Ground state of 17 particles with the Yukawa repulsion exp(−2r)/r on a prolate spheroid

17 identical classical particles lie on the spheroid ρ² + (z/3)² = 1 (ρ is the distance from the z axis). Each of the 136 pairs adds v = exp(−2r)/r, with r the straight-line distance. Enclose the lowest energy E₀ over all configurations.

Bounds, including the cost of any other n, are rounded outwards (lower ones down, upper ones up). Gaps come from the printed bounds.

The tangent in r² at r = 4.37 gives v ≥ 0.00021499 − 9.3401×10⁻⁶r² (rounded outwards). All points lie in a ball of squared radius 9, so Σ_pairs r² ≤ 2601, and E₀ ≥ 0.004. A regular 17-gon at ρ = 1 has the distances 0.367, 0.722, 1.053, 1.347, 1.596, 1.79, 1.924, 1.991. Unrounded, they give v = 1.30, 0.326, 0.116, 0.0501, 0.0257, 0.0156, 0.0111, 0.00936, so E₀ ≤ 31.6.

The best of 600 numerical descents (point group C2), with its particles grouped by place on the meridian, and with distances and energies from the unrounded positions:
particles | ρ | z | azimuths φ (°) | nearest r | Σv within
1 | 0.015 | 3 | 216 | 1.281 | 0
3 | 0.75 to 0.77 | 1.92 to 1.97 | 0 118 241 | 1.28 to 1.31 | 0.164
3 | 0.95 to 0.96 | 0.88 to 0.92 | 57 177 304 | 1.31 to 1.34 | 0.067
3 | 1 | −0.09 to 0.09 | 0 120 239 | 1.313 | 0.054
3 | 0.95 to 0.96 | −0.92 to −0.88 | 62 182 295 | 1.31 to 1.34 | 0.067
3 | 0.75 to 0.77 | −1.97 to −1.92 | 121 239 359 | 1.28 to 1.31 | 0.164
1 | 0.015 | −3 | 24 | 1.281 | 0
Pairs between rows add 1.844. The total, verified and rounded up, gives E₀ ≤ 2.360.

Let K(x, x′) = Σ_m K_m(s, s′) cos m(φ − φ′), s being the place on the meridian. If each K_m is a positive semidefinite form in a few functions of s, then Σ_ij K, with i = j included, is a sum of squares. Subtracting it and sharing the one-body terms among the pairs gives E₀ ≥ 136 min [v − 2K(x, x′) + W(x) + W(x′)] with W = −K(x, x)/16. With functions adapted to the trial configuration above, a semidefinite program picks K at sampled positions, and the minimum is then bounded rigorously on small cells that cover all positions. Its dual, the relaxed optimum, is a pair distribution that no configuration need have. The table gives its (uncertified) particle count and mean z in zones cut midway between the rows above. Gaps are relative to 17a|v′(a)| = 3.42, with a = 1.31 the median nearest distance.
functions for m = 0, 1, … | relaxed optimum | lower bound | gap | seconds
6 2 | 0.92 at 2.92, 3.05 at 2.03, 1.84 at 1, 5.3 at 0.01, 1.85 at −0.95, 3.03 at −1.99, 1.01 at −2.92 | 1.16 | 35% | 5.2
8 4 2 | 1.54 at 2.81, 1.82 at 1.71, 3.18 at 1.15, 3.93 at ≈0, 3.31 at −1.16, 1.68 at −1.74, 1.54 at −2.81 | 1.823 | 16% | 6.0
10 8 5 3 | 1.05 at 2.99, 3.09 at 1.88, 2.89 at 0.81, 3.02 at −0.01, 2.82 at −0.82, 3.07 at −1.88, 1.06 at −2.98 | 2.290 | 2.0% | 5.8
13 11 9 7 5 2 | 0.98 at 3, 3.09 at 1.93, 3.39 at 0.79, 2.05 at 0.01, 3.42 at −0.78, 3.09 at −1.93, 0.98 at −3 | 2.332 | 0.82% | 14
13 12 12 12 11 8 6 3 1 | 0.99 at 2.99, 3.07 at 1.93, 3.11 at 0.83, 2.66 at ≈0, 3.11 at −0.83, 3.06 at −1.93, 1 at −2.99 | 2.337 | 0.67% | 25

Of the best kernel's gap of 0.023 (with shares from unrounded values), 25% is the trial's Σ_ij K, led by m = 3 (13%), m = 6 (6%) and m = 0 (4%). Passing from sampled positions to whole cells loses 44%, and the rest is pairs above the minimum.

The number n of particles with |z| < 3 cos(5π/32) ≈ 2.646 is 15 in the trial and 15.01 in the best kernel's relaxed optimum. Once n is fixed, pairs with two, one or no particles there can have separate minima. For n = 15 a new kernel gives 105 × 0.017177 + 30 × 0.017241 + 1 × 0.017552 ≥ 2.338. One more kernel is made for n = 0 to 14 together and one for n = 16 to 17 together (80 s in all), and each n takes the best bound from any kernel, the earlier ones included:
n | E, at least
0 to 12 | 2.494
13 | 2.432
14 | 2.373
15 | 2.338
16 | 2.369
17 | 2.415
Every ground state thus has n = 15, and any other n costs at least 0.009 more. In all, 2.338 ≤ E₀ ≤ 2.360, a gap of 0.64% against the tangent's 69%.